Consistent marginals for the spin-(1, ½) Heisenberg ladder with unequal diagonals

Each cell n ∈ ℤ has spins aₙ and bₙ of lengths 1 and ½ (ħ = 1), and

H = Σₙ [aₙ·aₙ₊₁ + bₙ·bₙ₊₁ + 0.5 aₙ·bₙ + 0.75 aₙ·bₙ₊₁ + 0.25 bₙ·aₙ₊₁].

Bound the ground-state energy per cell, e, by requiring a cluster's density matrix to look translation invariant.

Gaps and percentages come from the printed, rounded numbers, unless stated otherwise.

On the consecutive sites a₁, b₁, a₂, b₂, a₃ (written a₁…a₃), sharing each term equally among its copies gives

K = (1/2) (a₁·a₂ + a₂·a₃) + b₁·b₂ + (1/4) (a₁·b₁ + a₂·b₂) + (3/4) a₁·b₂ + (1/8) (b₁·a₂ + b₂·a₃),

whose translates add up to H. The lowest sectors of K begin at −2.040 for total spin 0 (4 multiplets), −2.3974 for 1 (9) and −1.472 for 2 (8). So e ≥ −2.3974 (bounds are verified and rounded outwards). Averaged over translations, the true state has the same reduced density matrix (marginal) on a₁b₁a₂ and a₂b₂a₃, and minimizing ⟨K⟩ under that condition raises the bound to −2.3706. To see what matters, each row below requires one more operator to have the same mean on all its copies in the cluster. Each was picked for its gain and simplicity, from up to 13 tried at that step.

operator | copies' means in the previous optimal density matrix | e ≥ | part of the full gain so far | lost if only this row is dropped (from unrounded values)
aₙ·bₙ | 0.41, 0.32 | −2.3758 | 81% | 14%
bₙ·aₙ₊₁ | −0.30, −0.38 | −2.3729 | 91% | 2%
aₙ·aₙ₊₁ | −1.455, −1.492 | −2.3727 | 92% | 3%
{bₙ·aₙ, aₙ·aₙ₊₁} (anticommutator) | −0.956, −0.915 | −2.3719 | 95% | 6%
{aₙ·aₙ₊₁, aₙ₊₁·bₙ} (anticommutator) | 0.878, 0.915 | −2.3709 | 99% | 4%

The multipliers of these conditions add terms that cancel between translates. Rounded, they give the certificate

K′ = 0.55 a₁·a₂ + 0.45 a₂·a₃ + b₁·b₂ + 0.5 a₁·b₁ + 0.75 a₁·b₂ + 0.2 b₁·a₂ + 0.05 b₂·a₃ − 0.1 {b₁·a₁, a₁·a₂} + 0.1 {b₂·a₂, a₂·a₃} − 0.05 {a₁·a₂, a₂·b₁} + 0.05 {a₂·a₃, a₃·b₂}.

The lowest sectors of K′ begin at −2.358 for total spin 0, −2.3725 for 1 and −1.419 for 2. So e ≥ −2.3725. The last row's −2.3709 uses the multipliers before rounding, and the full −2.3706 uses all the conditions, in separate certificates.

Matrix-product states of bond dimension χ give e ≤ −1.790 (χ = 2), −1.966 (χ = 4), −2.011 (χ = 8), −2.027 (χ = 16) and −2.030 (χ = 32). The best product state found has −1.500, so the correlation energy is about 0.530. The table's three lower bounds impose no condition, equal means for the terms of H, and equal marginals. The gap from the third to −2.030 is given relative to the correlation energy.

best cluster tried of each length | states | no condition | terms of H | marginals | gap | time
a₁…b₂ | 36 | −2.844 | −2.844 | −2.844 | 154% | 0.3 s
a₁…a₃ | 108 | −2.3974 | −2.3727 | −2.3706 | 64% | 0.08 s
a₁…b₃ | 216 | −2.180 | −2.168 | −2.167 | 26% | 0.09 s
b₁…b₄ | 432 | −2.253 | −2.166 | −2.160 | 25% | 0.2 s
a₁…b₄ | 1296 | −2.228 | −2.160 | −2.160 | 25% | 0.5 s
a₁…a₅ | 3888 | −2.182 | −2.126 | −2.091 | 12% | 6 s

Hence −2.091 ≤ e ≤ −2.030. The lower bound comes from the marginals on a₁…a₅, by a separate certificate that is not printed. On a₁…a₅, operators outside H close 36% of the gap left at −2.126.

uncertified mean | optimum on 5 spins | on 9 | trial state
aₙ·aₙ₊₁ | −1.474 | −1.379 | −1.327
bₙ·bₙ₊₁ | −0.552 | −0.409 | −0.386
aₙ·bₙ | 0.367 | 0.421 | 0.427
aₙ·bₙ₊₁ | −0.583 | −0.544 | −0.582
bₙ·aₙ₊₁ | −0.364 | −0.416 | −0.377
{bₙ·aₙ, aₙ·aₙ₊₁} | −0.929 | −1.017 | −0.976
{aₙ·aₙ₊₁, aₙ₊₁·bₙ} | 0.907 | 1.004 | 0.920

The optimum has entropy 1.76 bits on a₁…a₃ but 2.61 on a₁b₁a₂, a drop that no translation-invariant state can have. On a₁…a₅ the drop is 0.60 bits.

With coefficient g on O = bₙ·aₙ₊₁, equal marginals within a₁…b₄ and freshly optimized trial states with χ ≤ 16 give:

g | e ≥ | e ≤ | product state | gap | ⟨O⟩ at the optimum | in the trial state
0.125 | −2.109 | −1.984 | −1.437 | 23% | −0.373 | −0.314
0.25 | −2.160 | −2.027 | −1.500 | 25% | −0.440 | −0.380
0.375 | −2.218 | −2.078 | −1.563 | 27% | −0.494 | −0.439
0.5 | −2.283 | −2.137 | −1.625 | 29% | −0.540 | −0.491
0.75 | −2.428 | −2.271 | −1.750 | 30% | −0.617 | −0.582